The saturation field of a Heisenberg magnet on the infinite union-jack lattice

Site i has spin sᵢ and spin vector Sᵢ (ħ = 1), for which its name also stands. Letters name the sites of a cell, subscripts give the cell's coordinates, and H is the sum of h over all translations. When −BΣᵢ Sᵢᶻ is added, the fully polarized state is a ground state exactly when B ≥ B*. Enclose B* for
  (a) h = a₀₀·b₀₀ + a₁₀·b₀₀ + a₀₁·b₀₀ + a₁₁·b₀₀ + a₀₀·a₁₀ + a₀₀·a₀₁, with all spins 1/2
  (b) h = 2a₀₀·b₀₀ + 2a₁₀·b₀₀ + 2a₀₁·b₀₀ + 2a₁₁·b₀₀ + a₀₀·a₁₀ + a₀₀·a₀₁, with all spins 1/2
  (c) h = 4a₀₀·b₀₀ + 4a₁₀·b₀₀ + 4a₀₁·b₀₀ + 4a₁₁·b₀₀ + 3a₀₀·a₁₀ + 3a₀₀·a₀₁, with all spins 1
  (d) h = 4a₀₀·b₀₀ + 4a₁₀·b₀₀ + 4a₀₁·b₀₀ + 4a₁₁·b₀₀ + a₀₀·a₁₀ + a₀₀·a₀₁, with all spins 3/2

(a) Put nᵢ = sᵢ − Sᵢᶻ ≥ 0 and let J be the couplings. Counted from the polarized state, the energy is Σ Jnᵢnⱼ + Σ (B − Σⱼ Jsⱼ)nᵢ plus the transverse exchange. With |A|² = A†A, that exchange is the cross part of W/2, where
  W = (1/2)|a₀₀⁺ + b₀₀⁺ + a₁₀⁺|² + (1/2)|a₀₀⁺ + b₀₀⁺ + a₀₁⁺|² + (1/2)|b₀₀⁺ + a₁₀⁺ + a₁₁⁺|² + (1/2)|b₀₀⁺ + a₀₁⁺ + a₁₁⁺|² + translates.
The rest of W is Σ κᵢSᵢ⁻Sᵢ⁺, and Sᵢ⁻Sᵢ⁺ = nᵢ(2sᵢ + 1 − nᵢ) ≤ 2sᵢnᵢ. Both W and Σ Jnᵢnⱼ are nonnegative and can be dropped. So no number of flips lowers the energy once B ≥ Σⱼ Jsⱼ + κᵢsᵢ at every site:
site | Σⱼ Jsⱼ | κᵢ | field
a | 4 | 1/2 + 1/2 + 1/2 + 1/2 + 1/2 + 1/2 + 1/2 + 1/2 = 4 | 6
b | 2 | 1/2 + 1/2 + 1/2 + 1/2 = 2 | 3
So B* ≤ 6.

One magnon, made by Σ uᵢSᵢ⁻, lowers the energy if B < Σ Jsᵢsⱼ(uᵢ − uⱼ)²/Σ sᵢuᵢ². With u = (1, 0), changing sign from cell to cell along x and y,
  B* ≥ [1² + (1/2)·2²]/[(1/2)·1²] = 6. The bounds meet, so B* = 6.

(b) Now
  W = (1/2)|a₀₀⁺ + 2b₀₀⁺ + a₁₀⁺|² + (1/2)|a₀₀⁺ + 2b₀₀⁺ + a₀₁⁺|² + (1/2)|2b₀₀⁺ + a₁₀⁺ + a₁₁⁺|² + (1/2)|2b₀₀⁺ + a₀₁⁺ + a₁₁⁺|² + translates.
It is enough that B reach these fields:
site | Σⱼ Jsⱼ | κᵢ | field
a | 6 | 1/2 + 1/2 + 1/2 + 1/2 + 1/2 + 1/2 + 1/2 + 1/2 = 4 | 8
b | 4 | 2 + 2 + 2 + 2 = 8 | 8
So B* ≤ 8.

With u = (1, −1) in every cell,
  B* ≥ [2·2²]/[1²] = 8. The bounds meet, so B* = 8.

(c) Now
  W = 2|a₀₀⁺ + b₀₀⁺ + a₁₀⁺|² + 2|a₀₀⁺ + b₀₀⁺ + a₀₁⁺|² + |2b₀₀⁺ + a₁₀⁺ + a₁₁⁺|² + |2b₀₀⁺ + a₀₁⁺ + a₁₁⁺|² + translates.
It is enough that B reach these fields:
site | Σⱼ Jsⱼ | κᵢ | field
a | 28 | 2 + 2 + 2 + 2 + 1 + 1 + 1 + 1 = 12 | 40
b | 16 | 2 + 2 + 4 + 4 = 12 | 28
So B* ≤ 40.

With u = (1, 0), changing sign from cell to cell along x and y,
  B* ≥ [16·1² + 6·2²]/[1²] = 40. The bounds meet, so B* = 40.

(d) Now
  W = 2|b₀₀⁺ + a₁₀⁺|² + 2|b₀₀⁺ + a₀₁⁺|² + 4|b₀₀⁺ + a₁₁⁺|² + |a₀₀⁺ + 2b₀₀⁺ + a₁₀⁺|² + |a₀₀⁺ + 2b₀₀⁺ + a₀₁⁺|² + translates.
It is enough that B reach these fields:
site | Σⱼ Jsⱼ | κᵢ | field
a | 30 | 2 + 2 + 4 + 1 + 1 + 1 + 1 = 12 | 48
b | 24 | 2 + 2 + 4 + 4 + 4 = 16 | 48
So B* ≤ 48.

With u = (1, −1) in every cell,
  B* ≥ [36·2²]/[3·1²] = 48. The bounds meet, so B* = 48.